Klein–Gordon levels of a spinless particle in the Tietz potential, from both sides

In the continuum in two dimensions (ħ = c = 1, unit mass), (E − V)²ψ = (1 − ∇²)ψ with V = −0.35/(r(1 + 0.005r)²). The less singular solution is taken at r = 0. Bound the lowest positive E for |m| = 1, |m| = 2 and |m| = 3. Errors are relative to the binding energy 1 − E.

Bounds are rounded outwards (lower ones down, upper ones up). Errors come from the printed numbers.

In each sector, and for any φ(r), completing a square gives 1 − ∇² ≥ M = 1 + φ′ + (2|m| + 1)φ/r − φ². A solution needs (E − V)² ≥ M somewhere, and V ≤ 0, so E ≥ inf L with L = V + √M. From above, a trial energy E < 1 is at or above the level once ⟨(E − V)²⟩ ≥ 1 + ⟨p²⟩ in some state, so any reduced radial function u gives E ≤ ⟨V⟩ + √(1 + ⟨p²⟩ − ⟨V²⟩ + ⟨V⟩²). From a simple start, and with coefficients from convex optimization, each step adds the term that does best and can be rounded and proved in interval arithmetic, with near ties going to the shorter formula. A few of the others, picked by rank, are compared with it, using unrounded and uncertified optima. The tables give L at a few radii, the lower bound's error, and the time to round and prove it. Errors are measured from the middle of a validated node count's interval.

Take |m| = 1. As V ≥ −0.35/r, N = ½ + √(1 − 0.1225) ≈ 1.43675 gives E ≥ N/√(N² + 0.1225) ≥ 0.9715 (13%).
1. With φ = 0.12/r + 0.227, M = 0.2256/r² + 0.62652/r + 0.948471 and L ≥ 0.9738, tightest at r ≈ 4.0 and ∞.
2. Adding r e^(−0.1r) removes 84% of the error. That gain would be 97% as large with r/(100 + r²) and 48% with r/√(100 + r²). With φ = 0.093/r + 0.223 + 0.00283r e^(−0.1r), M = 0.177351/r² + 0.627522/r + 0.950271 + 0.01079362e^(−0.1r) − 0.00154518r e^(−0.1r) − 0.0000080089r²e^(−0.2r) and L ≥ 0.97471, tightest at r ≈ 2.9 and 11.
3. Adding r e^(−0.5r) removes 75% of the error. That gain would be 94% as large with r/(4 + r²) and 67% with r/√(100 + r²). With φ = 0.075/r + 0.2228 + 0.00297r e^(−0.1r) + 0.0051r e^(−0.5r), φ′ + 3φ/r = 0.15/r² + 0.6684/r + 0.000297(40 − r)e^(−0.1r) + 0.00255(8 − r)e^(−0.5r) and L ≥ 0.974843, tightest at r ≈ 5.2.
4. Adding r/√(4 + r²) removes 38% of the error. That gain would be 81% as large with e^(−r) and 27% with r/(0.2 + r). With φ = 0.0637/r + 0.2347 + 0.0032r e^(−0.1r) + 0.0064r e^(−0.5r) − 0.01192r/√(4 + r²), φ′ + 3φ/r = 0.1274/r² + 0.7041/r + 0.00032(40 − r)e^(−0.1r) + 0.0032(8 − r)e^(−0.5r) − 0.01192(16 + 3r²)/(4 + r²)^(3/2) and L ≥ 0.97486, tightest at r ≈ 4.5 and 10.
A node count gives 0.974888023 < E < 0.974888025.
step | L(2) | L(4) | L(7.4) | L(12) | L(20) | error | time
1 | 0.9765 | 0.9738 | 0.9745 | 0.9752 | 0.9757 | 4.3% | 50 ms
2 | 0.97503 | 0.97480 | 0.97479 | 0.97472 | 0.97514 | 0.71% | 0.1 s
3 | 0.974857 | 0.974850 | 0.974846 | 0.974867 | 0.975266 | 0.18% | 0.2 s
4 | 0.974881 | 0.974862 | 0.974870 | 0.974870 | 0.975246 | 0.11% | 0.4 s
u = r^(3/2) e^(−0.25r) has ⟨p²⟩ = 1/16 = 0.0625, ⟨V⟩ ≈ −0.0550303 and ⟨V²⟩ ≈ 0.0047242, so the root is about 1.0299535 and E ≤ 0.974924 (0.14%). u = r^1.44 e^(−0.236r) has ⟨p²⟩ ≈ 0.060485461, ⟨V⟩ ≈ −0.054063087 and ⟨V²⟩ ≈ 0.004667242, so the root is about 1.028951426 and E ≤ 0.97488834 (0.0013%). The Schrödinger level, near 0.97607 with its rest mass, is too high by about 4.7%.

Take |m| = 2. As V ≥ −0.35/r, N = ½ + √(4 − 0.1225) ≈ 2.46914 gives E ≥ N/√(N² + 0.1225) ≥ 0.99010 (44%).
1. With φ = 0.3/r + 0.121, M = 1.11/r² + 0.5324/r + 0.985359 and L ≥ 0.99257, tightest at r ≈ 13.
2. Adding r/(100 + r) removes 96% of the error. That gain would be 97% as large with e^(−0.01r). With φ = 0.031/r + 0.1414 − 0.0242r/(100 + r), M = 0.123039/r² + 0.6982332/r + 0.98000604 − 0.1436996/(100 + r) + 0.00684376r/(100 + r) + 0.0242r/(100 + r)² − 0.00058564r²/(100 + r)² and L ≥ 0.993099, tightest at r ≈ 17.
3. Adding e^(−0.02r) removes 98% of the error. That gain would be 99.7% as large with r e^(−0.01r). With φ = 0.03087/r + 0.156 − 0.04856r/(100 + r) − 0.015644e^(−0.02r), φ′ + 5φ/r = 0.12348/r² + 0.78/r − 0.2428(120 + r)/(100 + r)² + 0.00031288(r − 250)e^(−0.02r)/r and L ≥ 0.99312084, tightest at r ≈ 13 and 31.
A node count gives 0.993121283 < E < 0.993121284.
step | L(6) | L(13) | L(20) | L(31) | L(50) | error | time
1 | 0.99617 | 0.99257 | 0.99289 | 0.99338 | 0.99374 | 8.0% | 50 ms
2 | 0.993270 | 0.993110 | 0.993101 | 0.993131 | 0.993183 | 0.32% | 0.1 s
3 | 0.99312585 | 0.99312085 | 0.99312111 | 0.99312088 | 0.99312562 | 0.0064% | 0.3 s
u = r^(5/2) e^(−0.14r) has ⟨p²⟩ = 0.0196, ⟨V⟩ ≈ −0.01658281 and ⟨V²⟩ ≈ 0.00036823, so the root is about 1.00970627 and E ≤ 0.9931235 (0.032%). u = r^2.43 e^(−0.135r) has ⟨p²⟩ ≈ 0.019294041, ⟨V⟩ ≈ −0.016432367 and ⟨V²⟩ ≈ 0.000365104, so the root is about 1.009553842 and E ≤ 0.99312148 (0.0029%).

Take |m| = 3. As V ≥ −0.35/r, N = ½ + √(9 − 0.1225) ≈ 3.47951 gives E ≥ N/√(N² + 0.1225) ≥ 0.99497 (114%).
1. With φ = 0.8/r + 0.072, M = 4.16/r² + 0.3888/r + 0.994816 and L ≥ 0.99735, tightest at r ≈ 29.
2. Adding r/(200 + r) removes 99.8% of the error. That gain would be 99.6% as large with e^(−0.005r). With φ = 0.026/r + 0.09952 − 0.03813r/(200 + r), M = 0.155324/r² + 0.69146496/r + 0.9900957696 − 0.30305724/(200 + r) + 0.0075893952r/(200 + r) + 0.03813r/(200 + r)² − 0.0014538969r²/(200 + r)² and L ≥ 0.99765032, tightest at r ≈ 23 and 52.
3. Adding e^(−0.005r) removes 95% of the error. That gain would be 91% as large with r/√(40000 + r²). With φ = 0.02049/r + 0.1138 − 0.05524r/(200 + r) − 0.0137936e^(−0.005r), φ′ + 7φ/r = 0.12294/r² + 0.7966/r − 0.05524(1600 + 7r)/(200 + r)² + 0.000068968(r − 1400)e^(−0.005r)/r and L ≥ 0.997650787, tightest at r ≈ 28 and 54.
A node count gives 0.9976508095 < E < 0.9976508096.
step | L(20) | L(27) | L(41) | L(59) | L(90) | error | time
1 | 0.99779 | 0.99737 | 0.99750 | 0.99776 | 0.99798 | 13% | 50 ms
2 | 0.99765056 | 0.99765045 | 0.99765051 | 0.99765045 | 0.99765471 | 0.021% | 0.1 s
3 | 0.997650820 | 0.997650788 | 0.997650795 | 0.997650792 | 0.997651111 | 0.00096% | 0.3 s
u = r^(7/2) e^(−0.094r) has ⟨p²⟩ = 0.008836, ⟨V⟩ ≈ −0.00674859 and ⟨V²⟩ ≈ 0.00005872, so the root is about 1.00440172 and E ≤ 0.9976532 (0.10%). u = r^3.33 e^(−0.0891r) has ⟨p²⟩ ≈ 0.008773725, ⟨V⟩ ≈ −0.006719194 and ⟨V²⟩ ≈ 0.000059018, so the root is about 1.004370377 and E ≤ 0.99765119 (0.016%).

Without the node counts, the best bounds above put the steps from one of these levels to the next between 0.018232 and 0.018262, and between 0.0045293 and 0.0045304.